Temple and Schur bounds for Fe₃Mn as a triangle with a dangling site

Sites 1, 2, 3 are Fe³⁺ (s = 5/2); site 4 is Mn²⁺ (s = 5/2). H = Σ J Sᵢ·Sⱼ over 4 bonds (model values, cm⁻¹):
J = 20 on 1–2
J = 10 on 1–3, 2–3
J = 3 on 3–4
Bound E(S), the lowest energy of total spin S, and find the ground state's spin.

Bounds are rounded outwards (lower ones down, upper ones up), and the terms of Schur's sum are rounded up. Errors and differences come from the printed numbers.

With S(…) summing spins, H is H₀ = 20 S₁·S₂ + 10 S(1,2)·S₃ plus V = 3 S₃·S₄. If S(1,2) and S(1,2,3) have spins a and b, H₀ has Kambe's levels ε = 5 a(a+1) + 5 b(b+1) − 218.75. Also 3 S₃·S₄ ≥ −3×(5/2)×(5/2 + 1) = −26.25.

By Weyl, a sector's nth level is at least its nth ε − 26.25; ρ is this bound for n = 2. Its first Kambe state has ⟨H⟩ = η ≥ E, where each bond of V adds J × projection factors × the dot product of the groups it joins. V's squared elements w to other states follow from 6j symbols, and only nonzero ones are listed. Temple gives E ≥ η − Σw/(ρ − η) if η < ρ. The Schur complement gives E ≥ L if L < ρ and Σ w/(ε − 26.25 − L) ≤ η − L.

S = 1, 15 multiplets: (a, b) = (1, 3/2) at ε = −190, (0, 5/2) at −175, (2, 3/2) at −170, (1, 5/2) at −165, …
  η = −190 + 3×(7/5)×(−21/4) = −212.05, and ρ = −201.25.
  To (1, 5/2) at −165: w = 3²×98/75 = 11.76
  Temple: E ≥ −212.05 − 11.76/10.8 ≥ −213.139.
  Schur: L = −212.601 works, as 11.76/21.351 ≤ 0.5508 ≤ 0.551.

S = 2, 21 multiplets: (a, b) = (1, 3/2) at ε = −190, (2, 1/2) at −185, (0, 5/2) at −175, (2, 3/2) at −170, …
  η = −190 + 3×(7/5)×(−13/4) = −203.65, and ρ = −211.25.
  To (1, 5/2) at −165: w = 3²×84/25 = 30.24
  Temple fails, as η ≥ ρ.
  Schur: L = −211.251 works, as 30.24/20.001 ≤ 1.512 ≤ 7.601. Only L < ρ stops L from rising, although V doesn't couple the first state to the second.

S = 3, 24 multiplets: (a, b) = (1, 3/2) at ε = −190, (2, 1/2) at −185, (0, 5/2) at −175, (2, 3/2) at −170, …
  η = −190 + 3×(7/5)×(−1/4) = −191.05, and ρ = −211.25.
  To (1, 5/2) at −165: w = 3²×126/25 = 45.36
  Temple fails, as η ≥ ρ.
  Schur: L = −211.251 works, as 45.36/20.001 ≤ 2.2679 ≤ 20.201. Only L < ρ stops L from rising, although V doesn't couple the first state to the second.

S = 4, 24 multiplets: (a, b) = (1, 3/2) at ε = −190, (0, 5/2) at −175, (2, 3/2) at −170, (1, 5/2) at −165, …
  η = −190 + 3×(7/5)×(15/4) = −174.25, and ρ = −201.25.
  To (1, 5/2) at −165: w = 3²×14/3 = 42
  Temple fails, as η ≥ ρ.
  Schur: L = −201.251 works, as 42/10.001 ≤ 4.1996 ≤ 27.001. Only L < ρ stops L from rising, although V doesn't couple the first state to the second.

Diagonalization certifies −212.48895 ≤ E(1) ≤ −212.48894. Errors from that upper end, relative to η − E ≈ −212.05 + 212.48894 = 0.43894, with Schur and Ritz keeping the lowest Kambe states exactly:
  Weyl: ≥ −216.25 (857%)
  Temple: ≥ −213.139 (148%)
  1 to 3 states: ≥ −212.601 (26%), ≤ −212.05 (100%)
  5 states: ≥ −212.48902 (0.018%), ≤ −212.4872 (0.40%)
  9 states: ≥ −212.48895 (<0.01%), ≤ −212.48894 (<0.01%)
Second-order perturbation theory, −212.05 − 11.76/25 ≈ −212.520, is too low by 7.1% of η − E.

For other spins Weyl gives E(0) ≥ −201.25 from (0, 5/2), E(5) ≥ −201.25 from (0, 5/2), E(6) ≥ −156.25 from (1, 7/2), and no less for the rest. So S = 1 is lowest, by between −211.251 + 212.48894 = 1.23794 and −203.65 + 212.48895 = 8.83895 cm⁻¹.